Choosing N-representability conditions beyond P, Q and G: 8 electrons in 8 orbitals of VCH₂⁻ with its C–H4 bond stretched to 1.25 Å

VCH₂⁻, with its C–H4 bond stretched from 1.09 to 1.25 Å. It lies in the xy plane. Bond lengths in Å: V–C 1.88. We keep 8 electrons in 8 atom-centred combinations of ROHF/def2-SVP orbitals of the triplet, and freeze the other 24. They are 1 = sp(C→H4), 2 = s(H4), 3 = d(V→C), 4 = sp(C→V), 5 = dyz(V), 6 = pz(C), 7 = d(V), 8 = dxy(V).

H = Σ h_pq E_pq + ½ Σ (pq|rs)(E_pq E_rs − δ_qr E_ps), where E_pq = a_p†a_q + b_p†b_q, and a and b annihilate up and down electrons. Our bounds are for this finite model, defined by these rounded integrals, with h_pq = h_qp, (pq|rs) = (qp|rs) = (rs|pq) and all others zero. Repulsion integrals under 5 were replaced by their mean field. All energies are in millihartree.
h11 = −2923, h22 = −2173, h33 = −2917, h44 = −3183, h55 = −2865, h66 = −2688, h77 = −2889, h88 = −2937, h12 = −264, h13 = −8, h14 = −110, h17 = −2, h18 = −40, h23 = 11, h24 = −116, h27 = 5, h28 = −2, h34 = 229, h37 = −10, h38 = 4, h47 = 21, h48 = −14, h56 = −13
(11|11) = 750, (11|22) = 447, (11|33) = 264, (11|44) = 538, (11|55) = 266, (11|66) = 531, (11|77) = 247, (11|88) = 257, (22|22) = 749, (22|33) = 188, (22|44) = 310, (22|55) = 191, (22|66) = 326, (22|77) = 183, (22|88) = 186, (33|33) = 714, (33|44) = 360, (33|55) = 647, (33|66) = 278, (33|77) = 664, (33|88) = 694, (44|44) = 647, (44|55) = 354, (44|66) = 499, (44|77) = 328, (44|88) = 346, (55|55) = 665, (55|66) = 285, (55|77) = 658, (55|88) = 653, (66|66) = 507, (66|77) = 265, (66|88) = 271, (77|77) = 762, (77|88) = 698, (88|88) = 756
(12|12) = 13, (14|14) = 50, (16|16) = 45, (24|24) = 6, (34|34) = 13, (35|35) = 22, (37|37) = 29, (38|38) = 21, (45|45) = 7, (46|46) = 66, (56|56) = 8, (57|57) = 25, (58|58) = 27, (78|78) = 32
(11|12) = −9, (11|13) = −14, (11|14) = 38, (11|18) = 7, (11|24) = 5, (11|34) = −19, (11|47) = −5, (11|56) = 16, (22|12) = 10, (22|13) = −11, (22|14) = 35, (22|24) = −25, (22|28) = 6, (22|34) = −11, (22|48) = 5, (33|12) = −7, (33|13) = 15, (33|14) = −10, (33|18) = −14, (33|23) = 6, (33|24) = 13, (33|34) = 15, (33|37) = 6, (33|56) = 30, (44|12) = −25, (44|18) = 9, (44|24) = 20, (44|34) = −39, (44|47) = −6, (55|12) = −6, (55|13) = 13, (55|14) = −8, (55|18) = −13, (55|23) = 5, (55|24) = 12, (55|34) = 11, (55|37) = 16, (55|56) = 29, (66|12) = −14, (66|13) = −5, (66|14) = 10, (66|18) = 6, (66|24) = 10, (66|34) = −22, (66|56) = 7, (77|12) = −5, (77|13) = 13, (77|14) = −8, (77|18) = −16, (77|23) = 5, (77|24) = 11, (77|34) = 20, (77|56) = 31, (88|12) = −6, (88|13) = 14, (88|14) = −9, (88|18) = −17, (88|23) = 5, (88|24) = 12, (88|34) = 17, (88|37) = −7, (88|56) = 31
(12|14) = 7, (14|24) = −8, (14|48) = 7, (15|16) = 5, (16|46) = 25, (34|56) = 6, (35|46) = 7, (35|57) = −9, (36|46) = −7, (38|78) = 9, (45|46) = −9, (46|57) = −5

How cheaply can we bound the energy E of the lowest triplet to within 1? The variational 2-RDM (two-electron reduced density matrix) lower bound, or bootstrap, is a semidefinite program. Its unknowns are the one- and two-body moments (expectation values), and it minimizes ⟨H⟩ under conditions that the true state meets. The moments that it finds, the minimizer, need not be those of any state. They can be taken real, and averaged over spin rotations and the changes of orbitals' signs that leave H unchanged. For an open shell, averaging over rotations makes the program smaller but the bound weaker. We start with the sum rules ⟨N⟩ = 8, ⟨E_pq N⟩ = 8⟨E_pq⟩ and ⟨S²⟩ = 2, and with ⟨O†O⟩ ≥ 0 for every O that removes two electrons (the P condition), adds two (Q) or moves one (G). At each step we try further conditions, going on to larger ones, up to a limit, if none gains much. We shortlist them by their results, and from that list keep the cheapest that meets the target, or else the cheapest that gains at least half as much as the best.

For orbital 1, say, n1 = E11, q1 = n1 − 1, S1 is its spin, and s1 projects on single occupation. A configuration lists the number of electrons in each orbital. The upper bound comes from a trial state, here the lowest triplet eigenvector, at −12988.00. Its main configurations, with their weights rounded down, are 11021111 27.5%, 11111111 12.1%, 11110211 10.1%, 02021111 8.7%, 20021111 8.5%, 11020211 5.6%. Numbers are computed in floating point unless they are called proved. Proved bounds are rounded outwards. Unproved energies and gains can be off by 1 in their last digit, as we round them so that they add up. Working uses the printed numbers, an expectation value given without working uses the unrounded moments, and a 0 may be a small number rounded.

Step 1. P, Q and G give −13006.93, which leaves a gap of 18.93. We show a few of the moments, rounded, in units of 10⁻³. We mostly pick ones that differ a lot from the trial state's, or that a test below depends on.
moment | meaning | trial state | minimizer
S3·S7 | spin correlation of d(V→C) and d(V) | 32 | 55
S4·S7 | spin correlation of sp(C→V) and d(V) | −33 | −51
S5·S6 | spin correlation of dyz(V) and pz(C) | −446 | −470
S5·S7 | spin correlation of dyz(V) and d(V) | 112 | 133
S5·S8 | spin correlation of dyz(V) and dxy(V) | 112 | 137
E41 | an electron from sp(C→H4) to sp(C→V) | 20 | 23
E81 | an electron from sp(C→H4) to dxy(V) | 100 | 133
Against the trial state, the minimizer changes the terms of H that move no electrons by −18.6. Among the others, it saves most on moving an electron from sp(C→H4) to dxy(V) (−4.6), then an electron from sp(C→H4) to sp(C→V) (−1.6).

Erdahl's T1 condition is ⟨O†O + OO†⟩ ≥ 0 for any sum O of products of three annihilators. The three-body terms cancel. T2 is like T1, but for products of a creator followed by two annihilators. The negative eigenvalues of the whole T1 matrix, over spin orbitals, add up to −715 in those units, with most weight on products of the orbitals 567 (7%), 568 (6%), 126 (5%) and 125 (4%). Those of T2 add up to −2880, led by 5†56 (2%), 7†56 (2%), 5†58 (1%) and 5†57 (1%).

To find the numbered tests, we scan thousands of simple inequalities at the minimizer, and pick a few that it breaks, favouring short ones with a large estimated gain. For contrast, we sometimes add one that it meets.

(1) This tests the spins and occupations of dyz(V), pz(C) and d(V) with the T2 operators u = E75a6 and v = E76a5, writing (u,v) for ⟨u†v + vu†⟩.
(u,u) = ⟨½ + ½ q5q6 − ½ q5q7 − ½ q6q7 − 2 S5·S7⟩ = 500 + ½(−320) − ½(−5) − ½(5) − 2(133) = 74
(v,v) = ⟨½ + ½ q5q6 − ½ q5q7 − ½ q6q7 − 2 S6·S7⟩ = 500 + ½(−320) − ½(−5) − ½(5) − 2(−133) = 606
(u,v) = ⟨−¼ − ¼ q5q6 + ¼ q5q7 + ¼ q6q7 − S5·S6 + S5·S7 + S6·S7⟩ = −250 − ¼(−320) + ¼(−5) + ¼(5) − (−470) + 133 + (−133) = 300
For O = 3u − v, (O,O) = 9(74) + 606 − 6(300) = −528, which is impossible. The trial state gives 58.

(2) W = 3 S5·S6 − 5 S5·S8 vanishes unless dyz(V) has an unpaired electron. If only orbital 6 has one too, W ≥ −9/4, and if only 8 has, W ≥ −5/4. If both have, W is −½ in the quartet and −3 or 4 in the doublets. So W ≥ −3 s5.
⟨3 s5 + 3 S5·S6 − 5 S5·S8⟩ = 3(678) + 3(−470) − 5(137) = −61, which is impossible. The trial state gives 100.

T2′ extends T2 by letting each of its two squares add its own single annihilators, on any of the same orbitals, to O. Braces limit O to some orbitals. Three sets in braces give the orbitals for each of O's three factors. Doublet or quartet limits O to that spin. We can ask that a few orbitals have a positive reduced density matrix, with only the electron numbers and spins that the other orbitals can complete. Its higher moments are new unknowns, shared with any other condition on those orbitals.
A condition's cost is its number of Lagrange multipliers: one for an equation or inequality, and r(r + 1)/2 for each spin block with r rows, which makes 6304 for P, Q and G. Its least eigenvalue is that of its matrix at the current minimizer, in the moments' units, with a row for each distinct product of operators. Its gain is the rise in the bound when we add it and solve again. A density matrix has a row for each allowed state. Higher moments are chosen to make the least eigenvalue as large as possible, even where kept conditions share them.
To search for good orbitals for a type of condition, we estimate the gains of many choices, solve with up to three of the most promising, and list the best. Other candidates may just take the orbitals of a numbered test. In all we solve with 20 conditions, and list 12.
condition | cost | least eigenvalue | gain
density matrix of {5,6,8} | 105 | −1.9 | 0.88
density matrix of {5,6,7} | 105 | −2.3 | 1.27
T2′ on {3,7,8}†{5}{6} | 142 | −23 | 1.50
quartet T1 on {1,2,4,5,6,8} | 210 | −11 | 1.61
T1 on {5,6,7,8} | 220 | −23 | 2.11
quartet T2 on {1,2,3,4} | 300 | −5.4 | 0.37
(2) for every choice of orbitals | 336 | – | 0.25
T2 on {5,6,7} | 423 | −28 | 1.11
T2′ on {5,6,7} | 606 | −29 | 1.11
T1 on {1,2,5,6,8} | 875 | −20 | 3.28
quartet T2 on {1,2,3,4,8} | 1275 | −7.8 | 1.97
quartet T2 on {2,3,4,5,6,7}†{1,3,4,8}{2,3,4,8} | 1830 | −13 | 2.91
We keep T1 on {5,6,7,8}, and the gap falls to 16.82.

Step 2.
moment | meaning | trial state | minimizer
S3·S4 | spin correlation of d(V→C) and sp(C→V) | −276 | −296
S3·S7 | spin correlation of d(V→C) and d(V) | 32 | 56
S6·S8 | spin correlation of pz(C) and dxy(V) | −138 | −173
E41 | an electron from sp(C→H4) to sp(C→V) | 20 | 25
E81 | an electron from sp(C→H4) to dxy(V) | 100 | 140

The negative eigenvalues of T1 add up to −528, led by 126 (7%), 125 (5%), 347 (4%) and 124 (4%). Those of T2 add up to −2088, led by 5†12 (2%), 6†12 (2%), 7†34 (1%) and 3†12 (1%).

(3) This tests the spins and occupations of d(V→C), sp(C→V) and d(V) with the T2′ operators u = E73a4, v = E74a3 and w = q8a4.
(u,u) = ⟨½ + ½ q3q4 − ½ q3q7 − ½ q4q7 − 2 S3·S7⟩ = 500 + ½(−584) − ½(−4) − ½(3) − 2(56) = 96.5
(v,v) = ⟨½ + ½ q3q4 − ½ q3q7 − ½ q4q7 − 2 S4·S7⟩ = 500 + ½(−584) − ½(−4) − ½(3) − 2(−46) = 300.5
(w,w) = ⟨1 − s8⟩ = 1000 − 973 = 27
(u,v) = ⟨−¼ − ¼ q3q4 + ¼ q3q7 + ¼ q4q7 − S3·S4 + S3·S7 + S4·S7⟩ = −250 − ¼(−584) + ¼(−4) + ¼(3) − (−296) + 56 + (−46) ≈ 202
(u,w) = ⟨E73q8⟩ = 11
(v,w) = ⟨−½ E73q8⟩ = −½(11) = −5.5
For O = 2u − v − w, (O,O) = 4(96.5) + 300.5 + 27 − 4(202) − 4(11) + 2(−5.5) = −149.5, which is impossible. The trial state gives 88.

We solve with 8 conditions, and list 5.
condition | cost | least eigenvalue | gain
T2 on {3,4,7} | 423 | −13 | 0.56
T1 on {1,2,5,6,8} | 875 | −13 | 2.58
density matrix of {3,4,7,8} | 943 | −0.31 | 2.26
quartet T2 on {1,2,3,4,8} | 1275 | −7.5 | 1.71
T1 on {1,2,4}{2,4,8}{1,3,4,5,6} | 1964 | −13 | 4.96
We keep T1 on {1,2,5,6,8}, and the gap falls to 14.24.

Step 3.
moment | meaning | trial state | minimizer
S3·S4 | spin correlation of d(V→C) and sp(C→V) | −276 | −297
S3·S7 | spin correlation of d(V→C) and d(V) | 32 | 55
S3·S8 | spin correlation of d(V→C) and dxy(V) | 29 | 49
E42 | an electron from s(H4) to sp(C→V) | 59 | 70
E81 | an electron from sp(C→H4) to dxy(V) | 100 | 127

The negative eigenvalues of T1 add up to −429, led by 347 (5%), 124 (5%), 348 (5%) and 127 (4%). Those of T2 add up to −1815, led by 3†12 (2%), 7†34 (2%), 3†34 (2%) and 4†34 (1%).

(4) This tests the spins and occupations of d(V→C), sp(C→V) and d(V) with the T2′ operators u = E73a4, v = E74a3, w = q8a4 and x = q5a4.
(u,u) = ⟨½ + ½ q3q4 − ½ q3q7 − ½ q4q7 − 2 S3·S7⟩ = 99
(v,v) = ⟨½ + ½ q3q4 − ½ q3q7 − ½ q4q7 − 2 S4·S7⟩ = 302
(w,w) = ⟨1 − s8⟩ = 24
(x,x) = ⟨1 − s5⟩ = 334
(u,v) = ⟨−¼ − ¼ q3q4 + ¼ q3q7 + ¼ q4q7 − S3·S4 + S3·S7 + S4·S7⟩ = 201
(u,w) = ⟨E73q8⟩ = 12
(u,x) = ⟨E73q5⟩ = −34
(v,w) = ⟨−½ E73q8⟩ = −6
(v,x) = ⟨−½ E73q5⟩ = 17
(w,x) = ⟨q5q8⟩ = −9
For O = 7u − 4v − 2w + x, (O,O) = 49(99) + 16(302) + 4(24) + 334 − 56(201) − 28(12) + 14(−34) + 16(−6) − 8(17) − 4(−9) = −2151, which is impossible. The trial state gives 864. Mixing in 2151/3015 ≈ 71% of the trial state would repair it, so alone it can close at most that much of the gap.

(5) While d(V) holds one electron, the other orbitals have spin ½ or 3/2, to make 1 in all. Then S7·S = ½(S² + S7² − (S − S7)²) is 1 or −½. So S7·S ≤ s7.
⟨S7·S⟩ = ⟨¾ s7 + S1·S7 + S2·S7 + S3·S7 + S4·S7 + S5·S7 + S6·S7 + S7·S8⟩ = ¾(996) + (−5) + 22 + 55 + (−46) + 121 + (−154) + 244 = 984
⟨s7 − S7·S⟩ = 996 − 984 = 12, so it holds. The trial state gives 28.

We solve with 16 conditions, and list 10.
condition | cost | least eigenvalue | gain
(4) alone | 1 | – | 0.51
(4) with any coefficients | 10 | −31 | 0.54
T1 on {3,4,7,8} | 220 | −11 | 1.02
T2 on {3,4,7} | 423 | −13 | 0.58
density matrix of {3,4,7,8} | 943 | −0.31 | 2.44
quartet T1 | 1596 | −4.7 | 1.17
T1 on {1,2,4}{2,4,8}{1,3,4,5,6} | 1964 | −11 | 2.73
T2 on {3,4,7,8} | 2380 | −14 | 1.38
T1 on {1,2,3,4,7,8} | 2695 | −15 | 4.36
quartet T2 on {1,2,3,4,5,6}†{1,3,4,6,8}{2,3,4,6,8} | 4095 | −6.7 | 1.63
We keep the density matrix of {3,4,7,8}, and the gap falls to 11.80.

Step 4. The unit is now 10⁻⁴.
moment | meaning | trial state | minimizer
S1·S7 | spin correlation of sp(C→H4) and d(V) | −108 | −14
S2·S7 | spin correlation of s(H4) and d(V) | 118 | 227
S4·S5 | spin correlation of sp(C→V) and dyz(V) | −136 | −248
E42 | an electron from s(H4) to sp(C→V) | 591 | 789
E81 | an electron from sp(C→H4) to dxy(V) | 1003 | 1307
Against the trial state, the minimizer changes the terms of H that move no electrons by −9.2. Among the others, it saves most on moving an electron from sp(C→H4) to dxy(V) (−4.4), then an electron from s(H4) to sp(C→V) (−2.9).

The negative eigenvalues of T1 add up to −3858, led by 124 (5%), 127 (5%), 125 (4%) and 126 (4%). Those of T2 add up to −16187, led by 3†12 (2%), 6†12 (2%), 4†12 (2%) and 7†12 (1%).

(6) This tests the spins and occupations of sp(C→H4), s(H4) and d(V) with the T2 operators u = E72a1, v = E71a2 and w = E71a8.
(u,u) = ⟨½ + ½ q1q2 − ½ q1q7 − ½ q2q7 − 2 S2·S7⟩ = 2718
(v,v) = ⟨½ + ½ q1q2 − ½ q1q7 − ½ q2q7 − 2 S1·S7⟩ = 3201
(w,w) = ⟨½ − ½ q1q7 + ½ q1q8 − ½ q7q8 − 2 S1·S7⟩ = 4964
(u,v) = ⟨−¼ − ¼ q1q2 + ¼ q1q7 + ¼ q2q7 − S1·S2 + S1·S7 + S2·S7⟩ = 3126
(u,w) = ⟨½ E12E81 − ½ E72E87⟩ = 305
(v,w) = ⟨½ E82q1 − ½ E82q7⟩ = −324
For O = 8u − 7v − w, (O,O) = 64(2718) + 49(3201) + 4964 − 112(3126) − 16(305) + 14(−324) = −23763, which is impossible. The trial state gives 15950.

We solve with 15 conditions, and list 9.
condition | cost | least eigenvalue | gain
T2 on {7}†{1}{2,8} | 13 | −72 | 0.17
T2 on {1,2,7} | 423 | −87 | 0.14
density matrix of {1,2,3,4} | 943 | −1.5 | 1.33
T1 on {1,2}{1,2,4,8}{1,3,4,6,7} | 1516 | −104 | 2.22
T1 on {1,2,3,4,7,8} | 2695 | −117 | 2.77
quartet T2 on {1,2,3,4,6,8} | 4095 | −67 | 1.16
T1 on {1,2,3,4,5,6,8} | 6958 | −85 | 4.07
T1 on {1,2,3,6}{1,4,6,8}{2,3,4,5,6,7,8} | 8584 | −115 | 4.49
T2 on {1,3,4,5,6,7,8}†{1,4}{2,3,5,6,8} | 12355 | −107 | 1.55
We keep T1 on {1,2,3,4,7,8}, and the gap falls to 9.03.

Step 5.
moment | meaning | trial state | minimizer
q8 | excess electrons in dxy(V) | 12 | −101
s8 | dxy(V) singly occupied | 9889 | 9742
S6·S8 | spin correlation of pz(C) and dxy(V) | −1378 | −1560
E42 | an electron from s(H4) to sp(C→V) | 591 | 746
E81 | an electron from sp(C→H4) to dxy(V) | 1003 | 1227

The negative eigenvalues of T1 add up to −1807, led by 126 (8%), 125 (7%), 346 (5%) and 567 (5%). Those of T2 add up to −7886, led by 5†36 (2%), 6†45 (2%), 6†12 (2%) and 7†56 (2%).

We solve with 9 conditions, and list 7.
condition | cost | least eigenvalue | gain
density matrix of {3,5,6,7} | 943 | −2.0 | 0.36
quartet T1 | 1596 | −27 | 0.39
T1 on {1,2,3,4,5,6,8} | 6958 | −66 | 2.16
T1 on {1,2,3,6}{1,4,6,8}{2,3,4,5,6,7,8} | 8584 | −65 | 2.04
quartet T2 on {1,2,3,4,5,6,8} | 10878 | −32 | 0.77
all of T1 | 15792 | −102 | 2.94
quartet T2 | 25200 | −48 | 1.23
We keep T1 on {1,2,3,4,5,6,8}, and the gap falls to 6.87.

Step 6.
moment | meaning | trial state | minimizer
q8 | excess electrons in dxy(V) | 12 | −80
S1·S5 | spin correlation of sp(C→H4) and dyz(V) | −209 | −304
S2·S6 | spin correlation of s(H4) and pz(C) | −251 | −360
E73 | an electron from d(V→C) to d(V) | 128 | 174
E81 | an electron from sp(C→H4) to dxy(V) | 1003 | 1198

The negative eigenvalues of T1 add up to −1098, led by 567 (9%), 577 (7%), 566 (5%) and 347 (5%). Those of T2 add up to −4713, led by 7†56 (3%), 5†57 (2%), 6†12 (2%) and 6†77 (2%).

condition | cost | least eigenvalue | gain
quartet T1 | 1596 | −12 | 0.03
all of T1 | 15792 | −103 | 0.78
quartet T2 | 25200 | −28 | 0.47
T2 on {2,3,4,5,6,7} | 27531 | −100 | 0.42
T2′ on {1,3,4,5,7,8} | 30201 | −57 | 0.70
T2′ on {1,2,3,4,5,6,8} | 74781 | −80 | 2.63
The last addition has cut the gain of quartet T1 from 0.39 to 0.03. We keep T2′ on {1,2,3,4,5,6,8}, and the gap falls to 4.24.

In one more step we solve with 2 conditions, but the one that we would keep narrows the gap by only 8%. We stop without it.

These six additions cost 86472, and fall short of the target. Leaving out each addition in turn would lose 1.40, 0.00, 0.39, 0.56, 0.07 and 2.63. For comparison, P, Q and G would leave 6.83 with all of T1 at a cost of 15792, or 1.74 with all of T2′ at a cost of 164856.

For the member of the multiplet with Sz = S, which S₊ annihilates, instead of the average over rotations, P, Q and G alone would cost 18200 and leave an energy gap of 9.85.

For the conditions that we kept, the Lagrange multipliers write H as a constant plus terms with nonnegative expectation values (a sum-of-squares certificate, too long to print). Rounding them and the trial state, checking in exact arithmetic and rounding the result outwards proves −12992.24 ≤ E ≤ −12987.99.
Evaluating the certificate in the trial state shows where the remaining gap is, rounded so as to add up: 0.15 in P, 0.20 in Q, 1.48 in G, 0.08 in T1 on {5,6,7,8}, 0.40 in the density matrix of {3,4,7,8}, 0.31 in T1 on {1,2,3,4,7,8}, 0.10 in T1 on {1,2,3,4,5,6,8} and 1.52 in T2′ on {1,2,3,4,5,6,8}. The other condition has under 0.01.